Casimir bounds for a Heisenberg magnet on a graph of six sites and seven bonds

Site i has spin sᵢ and spin vector Sᵢ (ħ = 1). Enclose the lowest eigenvalue E₀ of
  (a) H = S₁·S₂ + S₁·S₃ + S₁·S₄ + S₂·S₅ + S₃·S₅ + S₄·S₅ + S₅·S₆, with spin 5/2 on site 1; 1/2 on sites 2, 3, 4, 5 and 6
  (b) H = S₁·S₂ + S₁·S₃ + S₁·S₄ + S₂·S₅ + S₃·S₅ + S₄·S₅ + 2S₅·S₆, with spin 3/2 on site 1; 1/2 on sites 2, 3, 4, 5 and 6
  (c) H = 3S₁·S₂ + 3S₁·S₃ + 3S₁·S₄ + 2S₂·S₅ + 2S₃·S₅ + 2S₄·S₅ + 2S₅·S₆, with all spins 1/2
  (d) H = S₁·S₂ + S₁·S₃ + S₁·S₄ + 2S₂·S₅ + 2S₃·S₅ + 2S₄·S₅ + 2S₅·S₆, with all spins 1

Bounds are rounded outwards (lower ones down, upper ones up). Percentages come from the rounded numbers as printed.

(a) Giving each term its own lowest eigenvalue, E₀ ≥ −33/4. Larger blocks can do better, and the addition of angular momenta solves some of them.

If the spins of two groups of sites add up to p ≥ q, the scalar product of their spin vectors is at least −q(p + 1). Allowing stars (a site with some of its neighbours), write H as the sum of the left sides in
  S₁·(S₂ + S₃ + S₄) ≥ −(3/2)·(7/2) = −21/4
  S₅·(S₂ + S₃ + S₄ + S₆) ≥ −(1/2)·3 = −3/2
So E₀ ≥ −27/4 = −6.75. Allowing bipartite blocks (two groups with every bond between them) gains nothing.

For an upper bound, take the state with
  S₂ + S₃ + S₄ + S₆ (spin 2) and S₁ + S₅ (spin 3) coupled to spin 1 up, with scalar product −8 and ⟨S₁ᶻ⟩ = 5/3, ⟨S₂ᶻ⟩ = ⟨S₃ᶻ⟩ = ⟨S₄ᶻ⟩ = ⟨S₆ᶻ⟩ = −1/4, ⟨S₅ᶻ⟩ = 1/3
In a group of sites at its largest spin p, Sᵢ acts as sᵢ/p times the group's spin, and an inner bond gives sᵢsⱼ. The moments follow from a rule: if spins p and q are coupled to total spin S with Sᶻ = S, the first has the mean z component [S(S+1) + p(p+1) − q(q+1)]/(2S + 2). This gives ⟨H⟩ = −5/3 − 5/3 − 5/3 − 1/3 − 1/3 − 1/3 − 1/3 = −19/3 ≤ −6.3333.

Hence −6.75 ≤ E₀ ≤ −6.3333, a gap of 6.6% of the trial energy's depth below the spectrum's mean (at 0). Numerically (uncertified) E₀ ≈ −6.4559, so the lower bound has 71% of the slack.

(b) Term by term, E₀ ≥ −15/2.

Allowing stars, write H as the sum of the left sides in
  S₅·S₆ ≥ −(1/2)·(3/2) = −3/4
  S₁·(S₂ + S₃ + S₄) ≥ −(3/2)·(5/2) = −15/4
  S₅·(S₂ + S₃ + S₄ + S₆) ≥ −3/2
The shared terms add up: 1 + 1 = 2 for S₅·S₆. So E₀ ≥ −6. Allowing bipartite blocks gains nothing.

For an upper bound, take the state with
  S₂ + S₃ + S₄ (spin 3/2) and S₁ coupled to spin 0, with scalar product −15/4
  the singlet S₅·S₆ = −3/4
A bond between separate factors of the state gives ⟨Sᵢᶻ⟩⟨Sⱼᶻ⟩. This gives ⟨H⟩ = −5/4 − 5/4 − 5/4 + 2·(−3/4) = −21/4 = −5.25.

Hence −6 ≤ E₀ ≤ −5.25, a gap of 14% of the trial energy's depth below the spectrum's mean (at 0). Numerically E₀ ≈ −5.5811, so the lower bound has 56% of the slack.

(c) Term by term, E₀ ≥ −51/4.

Allowing stars, write H as the sum of the left sides in
  3S₁·(S₂ + S₃ + S₄) ≥ −3·(1/2)·(5/2) = −15/4
  2S₅·(S₂ + S₃ + S₄ + S₆) ≥ −2·(1/2)·3 = −3
So E₀ ≥ −27/4 = −6.75. Allowing bipartite blocks gains nothing.

For an upper bound, take the state with
  S₂ + S₃ + S₄ (spin 3/2) and S₁ + S₅ (spin 1) coupled to spin 1/2 up, with scalar product −5/2 and ⟨S₁ᶻ⟩ = ⟨S₅ᶻ⟩ = −1/6, ⟨S₂ᶻ⟩ = ⟨S₃ᶻ⟩ = ⟨S₄ᶻ⟩ = 5/18
  S₆ᶻ = 1/2
This gives ⟨H⟩ = 3·(−5/12) + 3·(−5/12) + 3·(−5/12) + 2·(−5/12) + 2·(−5/12) + 2·(−5/12) + 2·(−1/6)·(1/2) = −77/12 ≤ −6.4166.

Hence −6.75 ≤ E₀ ≤ −6.4166, a gap of 5.2% of the trial energy's depth below the spectrum's mean (at 0). Numerically E₀ ≈ −6.6920, so the upper bound has 83% of the slack.

(d) Term by term, E₀ ≥ −22.

Allowing stars, write H as the sum of the left sides in
  S₁·(S₂ + S₃ + S₄) ≥ −1·4 = −4
  2S₅·(S₂ + S₃ + S₄ + S₆) ≥ −2·1·5 = −10
So E₀ ≥ −14. Allowing bipartite blocks gains nothing.

For an upper bound, take the state with
  S₂ + S₃ + S₄ + S₆ (spin 4) and S₁ + S₅ (spin 2) coupled to spin 2 up, with scalar product −10 and ⟨S₁ᶻ⟩ = ⟨S₅ᶻ⟩ = −2/3, ⟨S₂ᶻ⟩ = ⟨S₃ᶻ⟩ = ⟨S₄ᶻ⟩ = ⟨S₆ᶻ⟩ = 5/6
This gives ⟨H⟩ = −5/4 − 5/4 − 5/4 + 2·(−5/4) + 2·(−5/4) + 2·(−5/4) + 2·(−5/4) = −55/4 = −13.75.

Hence −14 ≤ E₀ ≤ −13.75, a gap of 1.8% of the trial energy's depth below the spectrum's mean (at 0). Numerically E₀ ≈ −13.8934, so the upper bound has 57% of the slack.